Slicing a planar region

(a) A particle is confined by hard walls to |x| < 1 and |y| < w/2, where w = 1/3 + x/12. Enclose the lowest eigenvalue E₀ of −∇².
(b) As in (a), with w = 3/2 + 3x/8.

Bounds are rounded outwards (lower ones down, upper ones up), and the constants 5.78 and 49/5 are rounded down. Gaps and percentages come from the rounded numbers as printed.

(a) As
  5/12 − w = 1/12 − x/12 = (1/12)(1 − x) ≥ 0
the region fits in a rectangle, and E₀ ≥ π²(1/4 + 144/25) = 601π²/100 > 59.3. The region's area is 2/3, so by Faber–Krahn, with the unit disc's level above 5.78, E₀ ≥ 5.78π/(2/3) = 867π/100 > 27.2.

Each vertical slice costs at least π²/w², and π² > 49/5. So for any f(x) > 0, E₀ ≥ inf U with U = 49/(5w²) − f″/f.

f = (1 − x)^(1/2) (1 + x) has −f″/f = −(3x − 5)/(4(1 + x)(x − 1)²), and
  (1 + x)(1 − x)²(4 + x)²(U − 6356/95) = 34268/95 − 83406x/95 + 46691x²/380 + 358003x³/380 − 44492x⁴/95 − 6356x⁵/95 = (x − 3/4)²[(1 + x)[(1 − x)(54026/95 + 6356x/95) + 299/5] + 173/40] + 3043/640 ≥ 0
so E₀ ≥ 6356/95 > 66.9.

f = (1 − x²)e^(x/2) has −f″/f = −(7 + x)/(4(x − 1)), and
  (1 − x)(4 + x)²(U − 70) = 1596/5 − 4166x/5 + 1975x²/4 + 281x³/4 = (x − 2/3)²(115211/660 + 281x/4) + (22707/55)(x − 599/783)² ≥ 0
so E₀ ≥ 70.

The state g(x)√(2/w) cos(πy/w) has the energy ∫[g′² + π²g²/w² + (π²/12 + 1/4)g²w′²/w²] and the squared norm ∫g², if g(±1) = 0. For g = 3(1 + x)⁴(1 − x)w = 1 + 13x/4 + 11x²/4 − 3x³/2 − 7x⁴/2 − 7x⁵/4 − x⁶/4,
  ∫g′² = 169/8 + 2/3 − 305/4 + 1033/14 + 1897/72 + 9/22 = 31936/693
  ∫g²/w² = 18 + 78 − 252/5 − 36 + 26 + 18/11 = 2048/55
  ∫g²w′²/w² = 1/8 + 13/24 − 7/20 − 1/4 + 13/72 + 1/88 = 128/495
  ∫g² = 2 + 257/24 − 147/40 − 33/4 + 43/12 + 7/8 + 1/104 = 1024/195
so E₀ ≤ [31936/693 + 32/495 + π²(2048/55 + 32/1485)]/(1024/195) < 78.9.

So 70.0 ≤ E₀ ≤ 78.9, a gap of 11% of E₀ itself. Numerically (uncertified) E₀ ≈ 78.31. On the same scale the lower bounds 59.3, 27.2, 66.9 and 70.0 miss it by 24%, 65%, 15% and 11%, and the upper by 0.75%.

(b) As
  15/8 − w = 3/8 − 3x/8 = (3/8)(1 − x) ≥ 0
the region fits in a rectangle, and E₀ ≥ π²(1/4 + 64/225) = 481π²/900 > 5.27. The region's area is 3, so by Faber–Krahn, with the unit disc's level above 5.78, E₀ ≥ 5.78π/3 = 289π/150 > 6.05.

f = (1 − x)(1 + x) has −f″/f = −2/((1 + x)(x − 1)), and
  (1 − x)(1 + x)(4 + x)²(U − 35/6) = 376/45 − 92x/3 + 1783x²/90 + 140x³/3 + 35x⁴/6 = (x − 1/3)²[(1 + x)(805/18 + 35x/6) + 733/90] + (67/27 − 421x/405) ≥ 0
so E₀ ≥ 35/6 > 5.83.

f = (1 − x²)e^(x/2) has −f″/f = −(7 + x)/(4(x − 1)), and
  (1 − x)(4 + x)²(U − 61/10) = 4/45 − 26x/9 + 929x²/20 + 127x³/20 = (845/36)(x − 4/65)² + x²(1034/45 + 127x/20) ≥ 0
so E₀ ≥ 61/10 = 6.1.

For g = (2/3 − 2x²/3)w = 1 + x/4 − x² − x³/4,
  ∫g′² = 1/8 + 29/12 + 9/40 = 83/30
  ∫g²/w² = 8/9 − 16/27 + 8/45 = 64/135
  ∫g²w′²/w² = 1/8 − 1/12 + 1/40 = 1/15
  ∫g² = 2 − 31/24 + 7/20 + 1/56 = 113/105
so E₀ ≤ [83/30 + 1/60 + π²(64/135 + 1/180)]/(113/105) < 6.99.

So 6.10 ≤ E₀ ≤ 6.99, a gap of 13% of E₀ itself. Numerically (uncertified) E₀ ≈ 6.934. On the same scale the lower bounds 5.27, 6.05, 5.83 and 6.10 miss it by 24%, 13%, 16% and 12%, and the upper by 0.81%.